How much charge puts ArH¹⁸⁺'s 4fφ level at −12.5?

An electron in ℝ³ has H = −½Δ − λ(18/r_A + 1/r_B) in atomic units, with A and B fixed 0.4 apart. 4fφ is the lowest level with axial angular momentum 3. We enclose the coupling λ at which its energy is −12.5.

Bounds are rounded outwards (lower ones down, upper ones up), and the denominator ⟨P·WP⟩ is rounded down. Gaps come from the printed bounds.

Put ξ = (r_A+r_B)/0.4, η = (r_B−r_A)/0.4 and ψ = (x+iy)³e^(−ξ)P(ξ,η), with AB along z. Times 2r_Ar_B, the equation becomes LP = λWP, with W = 7.6ξ + 6.8η ≥ 0.8 and
LP = −(ξ²−1)(P_ξξ − 2P_ξ) − 8ξ(P_ξ − P) − (1−η²)(P_ηη − P) + 8ηP_η.
L is symmetric for the weight [(ξ²−1)(1−η²)]³e^(−2ξ), under which ξ and η are independent, with ⟨ξ⟩ = 591/154, ⟨ξ²⟩ = 1259/77, ⟨η²⟩ = 1/9, ⟨η⁴⟩ = 1/33, ⟨η⁶⟩ = 5/429, ⟨η⁸⟩ = 7/1287 and ⟨η¹⁰⟩ = 7/2431.

λ is the lowest eigenvalue of this problem, and Temple's bound needs a floor ρ under the second. The values of 1/λ are the eigenvalues of the attraction relative to −½Δ + 12.5. For one charge Z they are (1/5)Z times 1/4 (once), 1/5, 1/6, …, from hydrogen's levels at m = 3. By Weyl's inequality, the sum's second is at most A's second plus B's first. So 1/λ₂ ≤ (18/5)(1/5) + (1/5)(1/4), and ρ = 100/77 will do. Adding the two top ones already gives λ ≥ 20/19.

L acts as
L(1) = 1 + 8ξ − η²,
L(η) = 9η + 8ξη − η³,
L(η²) = −2 + 19η² + 8ξη² − η⁴,
L(η³) = −6η + 31η³ + 8ξη³ − η⁵,
so P = 10 + 9η + 4η² + η³ has LP = 2 + 80ξ + 75η + 72ξη + 66η² + 32ξη² + 22η³ + 8ξη³ − 4η⁴ − η⁵ and WP = 76ξ + 68η + 68.4ξη + 61.2η² + 30.4ξη² + 27.2η³ + 7.6ξη³ + 6.8η⁴.
Then ⟨P·LP⟩/⟨P·WP⟩ ≈ 3835.574/3624.356, the mean, is between 1.05827 and 1.05828, so λ ≤ 1.05828. The residual f = LP − 1.06WP is
2 − 0.56ξ + 2.92η − 0.504ξη + 1.128η² − 0.224ξη² − 6.832η³ − 0.056ξη³ − 11.208η⁴ − η⁵.
Averaged over η, f² is about 3.861 − 2.163ξ + 0.3730ξ², and its exact coefficients give ⟨f²⟩ ≤ 1.66. The variance is at most ⟨f²/W⟩/⟨P·WP⟩, and W ≥ 0.8 puts that under 1.66/(0.8×3624.356) ≤ 0.000573. Temple's bound, mean − variance/(ρ − mean), is λ ≥ 1.05827 − 0.000573/(100/77 − 1.05828) ≥ 1.0558.

Goerisch's device recovers what W ≥ 0.8 wastes: for any polynomial w, ⟨f²/W⟩ ≤ 2⟨fw⟩ − ⟨Ww²⟩ + ⟨(f−Ww)²⟩/0.8. From 2.08 at w = 0, the best w of degrees (0,1) in ξ and η gives 1.29 (λ ≥ 1.05678), (1,2) gives 0.403 (λ ≥ 1.05780), (1,4) gives 0.123 (λ ≥ 1.05812), (2,6) gives 0.0629 (λ ≥ 1.05819) and (4,8) gives 0.0476 (λ ≥ 1.05821).

At w = 0, dropping any term but the 10 from 10 + 9η + 4η² + η³ leaves only λ ≤ 1.09 without 9η, [0.87, 1.07] without 4η² and [1.0485, 1.0584] without η³.

Lehmann's method maximizes Temple's bound over all P of given degrees in ξ and η, still with ρ = 100/77. The small w has the same degrees as P, and the large w, which the gap refers to, one more in ξ and two more in η. Each row raises whichever degree turns out to help more.
degrees | λ ≥ (small w) | λ ≥ (large w) | λ ≤ | gap/λ | time
(0,0) | none | 1.018 | 1.084 | 6.2% | 1 ms
(0,1) | 0.9917 | 1.0543 | 1.0599 | 0.53% | 2 ms
(0,2) | 1.05334 | 1.05790 | 1.05832 | 0.040% | 3 ms
(0,3) | 1.057667 | 1.058174 | 1.058267 | 0.0088% | 4 ms
(1,3) | 1.058143 | 1.058234 | 1.058257 | 0.0022% | 10 ms
(2,3) | 1.0581954 | 1.0582461 | 1.0582556 | 0.00090% | 30 ms
(2,4) | 1.0582404 | 1.0582509 | 1.0582547 | 0.00036% | 40 ms
(3,4) | 1.0582503 | 1.0582535 | 1.0582546 | 0.00010% | 70 ms
(4,4) | 1.05825265 | 1.05825419 | 1.05825458 | 3.7×10⁻⁵% | 0.1 s

By scaling, charges 18 and 1 at the distance 0.4λ have the energy (−12.5)/λ². By the virial theorem, distance times energy falls as they part, so ArH¹⁸⁺ at 0.4 has 4fφ above (−12.5)/1.058254 ≥ −11.82.